Bazley against Temple for masses 1, 1 and 200 and charges −3/2, −1 and 10

In the 3D continuum (ħ = 1), three particles with masses 1, 1 and 200 and charges −3/2, −1 and 10 have
H = p₁²/2 + p₂²/2 + p₃²/400 + 3/(2r₁₂) − 15/r₁₃ − 10/r₂₃.
E is the bottom of the spectrum at zero total momentum, with no exchange symmetry imposed.

Final and intermediate bounds are rounded outwards (lower ones down, upper ones up), with the masses around a fixed centre rounded up. Gaps come from the printed bounds.

1. Bazley's projection. Dropping p₃²/400 leaves the masses 1 and 1 around a fixed centre. Without 3/(2r₁₂) the ground state is exp(−15r₁₃ − 10r₂₃), at −225/2 − 50 = −325/2, and the next level is 75/2 higher. That alone gives E ≥ −162.5. The bare ground state has ⟨r₁₂⟩ = 3/30 + 3/20 − (3·15² + 7·15·10 + 3·10²)/(2·25³) = 0.1852, so by Cauchy–Schwarz 3/(2r₁₂) is at least (3/2)/0.1852 times its projector. That lifts this one state and leaves the next level where it is.
E ≥ −325/2 + min((3/2)/0.1852, 75/2) ≥ −154.41. It also shows that H's second level is at least −125.

2. Unscreened exponents. For ψ = exp(−14.9r₁₃ − 9.95r₂₃),
Hψ/ψ = −161.30878125 − 0.0255/r₁₃ − 0.00025/r₂₃ + 3/(2r₁₂) − 0.741275·cos θ, with θ the angle at 3.
1/r₁₃ has mean and standard deviation 14.9, and 1/r₂₃ has 9.95; cos θ has mean 0 and variance 1/3. These are independent. Particle 2's cloud has the potential 1/r − (9.95 + 1/r)e^(−19.9r), and ⟨1/r₁₂²⟩ = ∫k dk/((1 + k²/888.04)(1 + k²/396.01))².
⟨1/r₁₂⟩ = 14.9·9.95·(14.9² + 3·14.9·9.95 + 9.95²)/24.85³ ≈ 7.398314
⟨1/r₁₂²⟩ = 2·148.255²·321.0125/123.0075² − 8·148.255⁴·ln(14.9/9.95)/123.0075³ ≈ 94.15741, so Var(1/r₁₂) ≈ 39.422
⟨1/(r₁₂r₁₃)⟩ = 14.9²·9.95·34.8/24.85² ≈ 124.4864, so their covariance is about 14.252
⟨1/(r₁₂r₂₃)⟩ = 9.95²·14.9·39.75/24.85² ≈ 94.95477, so their covariance is about 21.342
⟨cos θ/r₁₂⟩ = 148.255²/24.85³ ≈ 1.4323
H's mean is −161.30878125 − 0.0255·14.9 − 0.00025·9.95 + (3/2)·7.398314, between −150.60 and −150.59, so E ≤ −150.59. Its variance, about (0.0255·14.9)² + (0.00025·9.95)² + 0.741275²/3 + (9/4)·39.422 − 0.0765·14.252 − 0.00075·21.342 − 2.223825·1.4323, is at most 84.74.
Temple's inequality, mean − variance/(second level − mean), gives E ≥ −150.60 − 84.74/(150.59 − 125) ≥ −153.92.

3. Screened exponents. For ψ = exp(−14.7r₁₃ − 9r₂₃),
Hψ/ψ = −149.287725 − 0.2265/r₁₃ − 0.955/r₂₃ + 3/(2r₁₂) − 0.6615·cos θ.
1/r₁₃ has mean and standard deviation 14.7, and 1/r₂₃ has 9.
⟨1/r₁₂⟩ = 14.7·9·(14.7² + 3·14.7·9 + 9²)/23.7³ ≈ 6.897124
⟨1/r₁₂²⟩ = 2·132.3²·297.09/135.09² − 8·132.3⁴·ln(14.7/9)/135.09³ ≈ 82.12879, so Var(1/r₁₂) ≈ 34.558
⟨1/(r₁₂r₁₃)⟩ = 14.7²·9·32.7/23.7² ≈ 113.2213, so their covariance is about 11.834
⟨1/(r₁₂r₂₃)⟩ = 9²·14.7·38.4/23.7² ≈ 81.40234, so their covariance is about 19.328
⟨cos θ/r₁₂⟩ = 132.3²/23.7³ ≈ 1.3148
H's mean is −149.287725 − 0.2265·14.7 − 0.955·9 + (3/2)·6.897124, between −150.87 and −150.86, so E ≤ −150.86. Its variance, about (0.2265·14.7)² + (0.955·9)² + 0.6615²/3 + (9/4)·34.558 − 0.6795·11.834 − 2.865·19.328 − 1.9845·1.3148, is at most 96.84.
Temple's inequality gives E ≥ −150.87 − 96.84/(150.86 − 125) ≥ −154.62.

4. Retuned exponents, aimed at Temple's bound. For ψ = exp(−14.8r₁₃ − 9.6r₂₃),
Hψ/ψ = −156.378 − 0.126/r₁₃ − 0.352/r₂₃ + 3/(2r₁₂) − 0.7104·cos θ.
1/r₁₃ has mean and standard deviation 14.8, and 1/r₂₃ has 9.6.
⟨1/r₁₂⟩ = 14.8·9.6·(14.8² + 3·14.8·9.6 + 9.6²)/24.4³ ≈ 7.21257
⟨1/r₁₂²⟩ = 2·142.08²·311.2/126.88² − 8·142.08⁴·ln(14.8/9.6)/126.88³ ≈ 89.5913, so Var(1/r₁₂) ≈ 37.570
⟨1/(r₁₂r₁₃)⟩ = 14.8²·9.6·34/24.4² ≈ 120.086, so their covariance is about 13.340
⟨1/(r₁₂r₂₃)⟩ = 9.6²·14.8·39.2/24.4² ≈ 89.8071, so their covariance is about 20.566
⟨cos θ/r₁₂⟩ = 142.08²/24.4³ ≈ 1.3896
H's mean is −156.378 − 0.126·14.8 − 0.352·9.6 + (3/2)·7.21257, between −150.81 and −150.80, so E ≤ −150.80. Its variance, about (0.126·14.8)² + (0.352·9.6)² + 0.7104²/3 + (9/4)·37.570 − 0.378·13.340 − 1.056·20.566 − 2.1312·1.3896, is at most 69.88.
Temple's inequality gives E ≥ −150.81 − 69.88/(150.80 − 125) ≥ −153.52.

Result: −153.52 ≤ E ≤ −150.86. Relative to the trial state's total binding, 150.86, the gaps are 7.7% (no repulsion), 2.4% (Bazley), 2.0% (Temple, unscreened exponents), 2.5% (Temple, screened exponents) and 1.8% (Temple, retuned exponents). A large basis gives −150.99 (uncertified), 2.53 above the lower bound and 0.13 below the upper. By Eckart's inequality, the ground state's weight in exp(−14.7r₁₃ − 9r₂₃) is at least (150.86 − 125)/(153.52 − 125) ≥ 0.906.

Second case. Three particles with masses 1, 1 and 200 and charges −2, −1 and 20 have
H = p₁²/2 + p₂²/2 + p₃²/400 + 2/r₁₂ − 40/r₁₃ − 20/r₂₃.

1. Bazley's projection. Since p₃² = (p₁ + p₂)² = p₁²/2 − p₂² + 2((1/2)p₁ + p₂)², the kinetic energy is at least that of masses 0.998 and 1.01 around a fixed centre. Without 2/r₁₂ the ground state is exp(−39.92r₁₃ − 20.2r₂₃), at −798.4 − 202 = −1000.4, and the next level is 303/2 higher. That alone gives E ≥ −1000.4. The bare ground state has ⟨r₁₂⟩ = 3/79.84 + 3/40.4 − (3·39.92² + 7·39.92·20.2 + 3·20.2²)/(2·60.12³) ≤ 0.08503, so by Cauchy–Schwarz 2/r₁₂ is at least 2/0.08503 times its projector.
E ≥ −1000.4 + min(2/0.08503, 303/2) ≥ −976.88. It also shows that H's second level is at least −848.9.

2. Unscreened exponents. For ψ = exp(−39.8r₁₃ − 19.9r₂₃),
Hψ/ψ = −994.975125 − 0.001/r₁₃ − 0.0005/r₂₃ + 2/r₁₂ − 3.9601·cos θ, with θ the angle at 3.
1/r₁₃ has mean and standard deviation 39.8, and 1/r₂₃ has 19.9; cos θ has mean 0 and variance 1/3. These are independent. Particle 2's cloud has the potential 1/r − (19.9 + 1/r)e^(−39.8r), and ⟨1/r₁₂²⟩ = ∫k dk/((1 + k²/6336.16)(1 + k²/1584.04))².
⟨1/r₁₂⟩ = 39.8·19.9·(39.8² + 3·39.8·19.9 + 19.9²)/59.7³ ≈ 16.21481
⟨1/r₁₂²⟩ = 2·792.02²·1980.05/1188.03² − 8·792.02⁴·ln(39.8/19.9)/1188.03³ ≈ 458.7433, so Var(1/r₁₂) ≈ 195.82
⟨1/(r₁₂r₁₃)⟩ = 39.8²·19.9·79.6/59.7² ≈ 704.0178, so their covariance is about 58.668
⟨1/(r₁₂r₂₃)⟩ = 19.9²·39.8·99.5/59.7² ≈ 440.0111, so their covariance is about 117.34
⟨cos θ/r₁₂⟩ = 792.02²/59.7³ ≈ 2.9481
H's mean is −994.975125 − 0.001·39.8 − 0.0005·19.9 + 2·16.21481, between −962.60 and −962.59, so E ≤ −962.59. Its variance, about (0.001·39.8)² + (0.0005·19.9)² + 3.9601²/3 + 4·195.82 − 0.004·58.668 − 0.002·117.34 − 15.8404·2.9481, is at most 741.4.
Temple's inequality, mean − variance/(second level − mean), gives E ≥ −962.60 − 741.4/(962.59 − 848.9) ≥ −969.13.

3. Screened exponents. For ψ = exp(−39.6r₁₃ − 19r₂₃),
Hψ/ψ = −969.4029 − 0.202/r₁₃ − 0.905/r₂₃ + 2/r₁₂ − 3.762·cos θ.
1/r₁₃ has mean and standard deviation 39.6, and 1/r₂₃ has 19.
⟨1/r₁₂⟩ = 39.6·19·(39.6² + 3·39.6·19 + 19²)/58.6³ ≈ 15.65282
⟨1/r₁₂²⟩ = 2·752.4²·1929.16/1207.16² − 8·752.4⁴·ln(39.6/19)/1207.16³ ≈ 428.5481, so Var(1/r₁₂) ≈ 183.54
⟨1/(r₁₂r₁₃)⟩ = 39.6²·19·77.6/58.6² ≈ 673.3029, so their covariance is about 53.451
⟨1/(r₁₂r₂₃)⟩ = 19²·39.6·98.2/58.6² ≈ 408.8073, so their covariance is about 111.40
⟨cos θ/r₁₂⟩ = 752.4²/58.6³ ≈ 2.8132
H's mean is −969.4029 − 0.202·39.6 − 0.905·19 + 2·15.65282, between −963.30 and −963.29, so E ≤ −963.29. Its variance, about (0.202·39.6)² + (0.905·19)² + 3.762²/3 + 4·183.54 − 0.808·53.451 − 3.62·111.40 − 15.048·2.8132, is at most 609.8.
Temple's inequality gives E ≥ −963.30 − 609.8/(963.29 − 848.9) ≥ −968.64.

4. Retuned exponents, aimed at Temple's bound. For ψ = exp(−39.7r₁₃ − 19.3r₂₃),
Hψ/ψ = −979.16145 − 0.1015/r₁₃ − 0.6035/r₂₃ + 2/r₁₂ − 3.83105·cos θ.
1/r₁₃ has mean and standard deviation 39.7, and 1/r₂₃ has 19.3.
⟨1/r₁₂⟩ = 39.7·19.3·(39.7² + 3·39.7·19.3 + 19.3²)/59³ ≈ 15.84512
⟨1/r₁₂²⟩ = 2·766.21²·1948.58/1203.6² − 8·766.21⁴·ln(39.7/19.3)/1203.6³ ≈ 438.7940, so Var(1/r₁₂) ≈ 187.73
⟨1/(r₁₂r₁₃)⟩ = 39.7²·19.3·78.3/59² ≈ 684.2205, so their covariance is about 55.169
⟨1/(r₁₂r₂₃)⟩ = 19.3²·39.7·98.7/59² ≈ 419.2936, so their covariance is about 113.48
⟨cos θ/r₁₂⟩ = 766.21²/59³ ≈ 2.8585
H's mean is −979.16145 − 0.1015·39.7 − 0.6035·19.3 + 2·15.84512, between −963.15 and −963.14, so E ≤ −963.14. Its variance, about (0.1015·39.7)² + (0.6035·19.3)² + 3.83105²/3 + 4·187.73 − 0.406·55.169 − 2.414·113.48 − 15.3242·2.8585, is at most 567.6.
Temple's inequality gives E ≥ −963.15 − 567.6/(963.14 − 848.9) ≥ −968.12.

Result: −968.12 ≤ E ≤ −963.29. Relative to the trial state's total binding, 963.29, the gaps are 3.9% (no repulsion), 1.4% (Bazley), 0.61% (Temple, unscreened exponents), 0.56% (Temple, screened exponents) and 0.50% (Temple, retuned exponents). A large basis gives −963.48 (uncertified). By Eckart's inequality, the ground state's weight in exp(−39.6r₁₃ − 19r₂₃) is at least (963.29 − 848.9)/(968.12 − 848.9) ≥ 0.959.